A ladder of bounds on the lowest ¹A′, ³A′ and ³A″ levels of BHeH⁶⁺ (equilateral triangle, R = 1 bohr)

Two electrons move in the continuum around fixed nuclei: B, He and H form an equilateral triangle of side R, where R = 1. In atomic units Ĥ = h₁ + h₂ + 1/r₁₂, with h = −∇²/2 − 5/r_B − 2/r_He − 1/r_H. Energies omit the nuclear repulsion, 2/1 + 5/1 + 10/1 = 17. The point group is Cs, with B at (0.33, 0, 0), He at (−0.61, 0.33, 0) and H at (−0.43, −0.65, 0). In each of the sectors ¹A′ (totally symmetric), ³A′ and ³A″ (transforming like z), the levels are E₀ ≤ E₁ ≤ …, with each multiplet counted once. Enclose E₀.

Bounds are rounded outwards (lower ones and ρ down, upper ones up). Percentage gaps come from the printed numbers.

The simplest bound unites the centres. With the hydrogen-like g_A = −∇²/2 − 8/r_A, h = (5/8)g_B + (1/4)g_He + (1/8)g_H, so dropping the repulsion and filling each g's shells gives at least −64 for singlets (1s²) and −40 for triplets (1s 2s). The states of h below −1.5 are counted by the eigenvalues above 1 of its Birman–Schwinger kernel. Expanding that in 1950 Sturmians, with a bound on the rest, shows that eigenvalue number 31 is at most 0.966, so there are only 30: 20×a′ + 10×a″. Gaussian orbitals |i⟩ approximate those, and 6×a′ + 2×a″ more allow for correlation. Bounds on their residuals prove h ≥ Σ eᵢ|i⟩⟨i| − 1.5(1 − P), where P projects on all 38. These are the main ones used below, with their radius about the centre of charge, their mean inverse distance from each kind of centre (which shows where they sit) and their e:

orbital | √⟨r²⟩ | ⟨1/r_B⟩ | ⟨1/r_He⟩ | ⟨1/r_H⟩ | e
1a′ | 0.467 | 4.98 | 1.02 | 1.02 | −15.538
2a′ | 0.808 | 1.35 | 2.23 | 1.23 | −7.781
3a′ | 0.936 | 1.31 | 1.05 | 1.45 | −6.129
1a″ | 0.959 | 1.37 | 0.95 | 0.91 | −5.711
4a′ | 1.3 | 1.37 | 0.68 | 0.70 | −5.066
5a′ | 1.2 | 1.09 | 1.29 | 0.90 | −4.093
2a″ | 1.5 | 0.84 | 0.87 | 0.74 | −3.471
3a″ | 1.6 | 0.75 | 0.68 | 0.75 | −3.206
4a″ | 2.1 | 0.69 | 0.55 | 0.54 | −2.843

¹A′ has 26·27/2 (a′⊗a′) + 12·13/2 (a″⊗a″) = 429 configurations. ³A′ has 26·25/2 (a′⊗a′) + 12·11/2 (a″⊗a″) = 391 configurations. ³A″ has 26·12 (a′⊗a″) = 312 configurations. Without repulsion a configuration has its bare energy, the sum of its e. A state with an electron outside P is only known to lie above −15.538 − 1.5 = −17.038, a ceiling on every bound from these orbitals. Bazley's projection restores part of the repulsion: by Cauchy–Schwarz, 1/r₁₂ is at least the operator that is (Q r₁₂ Q)⁻¹ on a set Q of configurations and 0 elsewhere, so that replacement lowers every level.

Alone in Q, a configuration is lifted by 1/⟨r₁₂⟩, which is less than its true ⟨1/r₁₂⟩, while the others stay at their bare energies. The lowest few are:

sector | configuration | bare | ⟨r₁₂⟩ | bare + 1/⟨r₁₂⟩ | ⟨1/r₁₂⟩
¹A′ | (1a′)² | −15.538 − 15.538 = −31.076 | 0.4406 | −28.81 | 3.11
¹A′ | 1a′ 2a′ | −15.538 − 7.781 = −23.319 | 0.9679 | −22.29 | 1.36
¹A′ | 1a′ 3a′ | −15.538 − 6.129 = −21.667 | 0.9402 | −20.60 | 1.37
¹A′ | 1a′ 4a′ | −15.538 − 5.066 = −20.604 | 1.061 | −19.66 | 1.32
³A′ | 1a′ 2a′ | −15.538 − 7.781 = −23.319 | 1.021 | −22.34 | 1.12
³A′ | 1a′ 3a′ | −15.538 − 6.129 = −21.667 | 0.9980 | −20.66 | 1.18
³A′ | 1a′ 4a′ | −15.538 − 5.066 = −20.604 | 1.094 | −19.69 | 1.09
³A′ | 1a′ 5a′ | −15.538 − 4.093 = −19.631 | 1.253 | −18.83 | 0.984
³A″ | 1a′ 1a″ | −15.538 − 5.711 = −21.249 | 0.9774 | −20.23 | 1.22
³A″ | 1a′ 2a″ | −15.538 − 3.471 = −19.009 | 1.493 | −18.34 | 0.806
³A″ | 1a′ 3a″ | −15.538 − 3.206 = −18.744 | 1.557 | −18.10 | 0.744
³A″ | 1a′ 4a″ | −15.538 − 2.843 = −18.381 | 1.945 | −17.87 | 0.648

With Q made of all configurations of the lowest orbitals (19 s in all), each sector's first two levels are bounded as follows:

orbitals | size of Q in ¹A′ | E₀ ≥ | E₁ ≥ | size of Q in ³A′ | E₀ ≥ | E₁ ≥ | size of Q in ³A″ | E₀ ≥ | E₁ ≥
1 | 1 | −28.807 | −23.319 | 0 | −23.319 | −21.667 | 0 | −21.249 | −19.009
2 | 3 | −28.764 | −22.251 | 1 | −22.340 | −21.667 | 0 | −21.249 | −19.009
3 | 6 | −28.760 | −22.248 | 3 | −22.340 | −20.664 | 0 | −21.249 | −19.009
4 | 7 | −28.756 | −22.247 | 3 | −22.340 | −20.664 | 3 | −20.225 | −19.009
6 | 16 | −28.705 | −22.219 | 10 | −22.315 | −20.653 | 5 | −20.218 | −19.009
9 | 31 | −28.691 | −22.190 | 22 | −22.296 | −20.642 | 14 | −20.204 | −18.744
13 | 55 | −28.688 | −22.188 | 42 | −22.296 | −20.615 | 36 | −20.175 | −18.320
30 | 265 | −28.663 | −22.171 | 235 | −22.284 | −20.603 | 200 | −20.162 | −18.294
34 | 342 | −28.593 | −22.105 | 308 | −22.254 | −20.595 | 253 | −20.157 | −18.269
38 | 429 | −28.401 | −22.082 | 391 | −22.240 | −20.553 | 312 | −20.108 | −18.258

For a normalized ψ of K symmetrized correlated Gaussians, λ = ⟨Ĥ⟩ is an upper bound and r = (Ĥ − λ)ψ is the residual. If λ < ρ ≤ E₁, then (Ĥ − E₀)(Ĥ − ρ) ≥ 0, which gives Temple's E₀ ≥ λ − ‖r‖²/(ρ − λ). Even with half its kinetic energy, h is certified to stay above −30. So with T the electrons' kinetic energy and any s > 0, Ĥ + c ≥ (T + s)/2 for c = 60 + s/2. Dividing the product by Ĥ + c discounts the residual's short wavelengths, and gives the weighted bound E₀ ≥ λ − μ(ρ + c)/(ρ − λ) for a certified μ ≥ 2⟨r|(T + s)⁻¹|r⟩. Both norms are rounded up far enough to cover the rounding of λ.

¹A′ has ρ = −22.082, s = 20 and c = 70:

K | λ | ‖r‖² | μ | Temple's bound | weighted bound | seconds
4 | −27.962 | 207 | 0.308 | −63.2 | −30.472 | 0.07
8 | −28.088 | 98.1 | 0.0538 | −44.5 | −28.518 | 0.1
16 | −28.1082 | 50.6 | 0.0125 | −36.51 | −28.2076 | 0.3
32 | −28.1132 | 21.4 | 0.00143 | −31.67 | −28.1246 | 0.8
64 | −28.11375 | 8.87 | 0.000144 | −29.59 | −28.11490 | 2.3
128 | −28.113809 | 3.46 | 1.42×10⁻⁵ | −28.688 | −28.113922 | 7.6
256 | −28.1138139 | 2.35 | 2.43×10⁻⁶ | −28.504 | −28.1138333 | 28

In the last row ρ − λ = 6.0318139, so the weighted bound subtracts 2.43×10⁻⁶·47.918/6.0318139 ≤ 0.0000194.

³A′ has ρ = −20.553, s = 20 and c = 70:

K | λ | ‖r‖² | μ | Temple's bound | weighted bound | seconds
4 | −21.947 | 138 | 0.311 | −121.0 | −32.979 | 0.07
8 | −22.104 | 97.3 | 0.144 | −84.9 | −26.695 | 0.1
16 | −22.186 | 60.2 | 0.0456 | −59.1 | −23.567 | 0.3
32 | −22.206 | 21.7 | 0.00840 | −35.4 | −22.458 | 0.8
64 | −22.2099 | 11.6 | 0.000930 | −29.22 | −22.2377 | 2.3
128 | −22.21035 | 5.09 | 0.000134 | −25.29 | −22.21435 | 7.6
256 | −22.210407 | 2.45 | 1.87×10⁻⁵ | −23.69 | −22.210965 | 27

In the last row ρ − λ = 1.657407, so the weighted bound subtracts 1.87×10⁻⁵·49.447/1.657407 ≤ 0.000558.

³A″ has ρ = −18.258, s = 20 and c = 70:

K | λ | ‖r‖² | μ | Temple's bound | weighted bound | seconds
4 | −19.931 | 126 | 0.230 | −95.3 | −27.045 | 0.1
8 | −20.039 | 63.2 | 0.0551 | −55.6 | −21.640 | 0.2
16 | −20.067 | 41.5 | 0.0144 | −43.1 | −20.479 | 0.6
32 | −20.0740 | 19.3 | 0.00274 | −30.8 | −20.1521 | 1.4
64 | −20.0751 | 8.38 | 0.000523 | −24.69 | −20.0900 | 3.8
128 | −20.07536 | 4.94 | 0.000101 | −22.80 | −20.07824 | 13
256 | −20.075393 | 2.68 | 3.30×10⁻⁵ | −21.56 | −20.076333 | 40

In the last row ρ − λ = 1.817393, so the weighted bound subtracts 3.30×10⁻⁵·51.742/1.817393 ≤ 0.000940.

Here are the lower bounds together. In brackets is each one's gap to the best upper bound, relative to the ionization energy (the ion's ground energy, from a separate trial function, less this level's upper bound: −15.530 + 28.113 = 12.583 for ¹A′, −15.530 + 22.210 = 6.680 for ³A′, −15.530 + 20.075 = 4.545 for ³A″).

method | ¹A′ | ³A′ | ³A″
united centres | −64 (285%) | −40 (266%) | −40 (438%)
bare | −31.076 (24%) | −23.319 (17%) | −21.249 (26%)
Bazley, one configuration | −28.807 (5.5%) | −22.340 (1.9%) | −20.226 (3.3%)
Bazley, 38 orbitals | −28.401 (2.3%) | −22.240 (0.44%) | −20.108 (0.72%)
Temple | −28.504 (3.1%) | −23.69 (22%) | −21.56 (33%)
weighted | −28.1138333 (0.00015%) | −22.210965 (0.0084%) | −20.076333 (0.021%)
E₀ ∈ | [−28.1138333, −28.1138139] | [−22.210965, −22.210407] | [−20.076333, −20.075393]

³A′ − ¹A′ is in [5.9028489, 5.9034263], and the first row whose bound on ³A′ proves that order is "bare". ³A″ − ¹A′ is in [8.0374809, 8.0384403], and the first row whose bound on ³A″ proves that order is "bare". Adding 17 for the centres puts ¹A′ above −11.114, at least 10.858 above separated ground-state B³⁺ + He²⁺ + H⁺ (at most −(5 − 5/16)² ≤ −21.972, by a screened 1s² trial function). Adding 17 for the centres puts ³A′ above −5.211, at least 9.289 above separated ground-state B⁴⁺ + He⁺ + H⁺ (−25/2 − 2 = −14.5). The lowest triplet is ³A′, as the same methods give ³A″ ≥ −20.076333. The last trial functions have these means, which are not bounds (Σ runs over the electrons, and equivalent centres are averaged):

state | kinetic energy | r₁₂ | 1/r₁₂ | Σ1/r_B | Σ1/r_He | Σ1/r_H
¹A′ | 21.795 | 0.489 | 2.786 | 9.301 | 2.073 | 2.045
³A′ | 16.619 | 1.07 | 1.065 | 6.226 | 3.270 | 2.226
³A″ | 15.410 | 1.08 | 1.108 | 6.157 | 1.954 | 1.901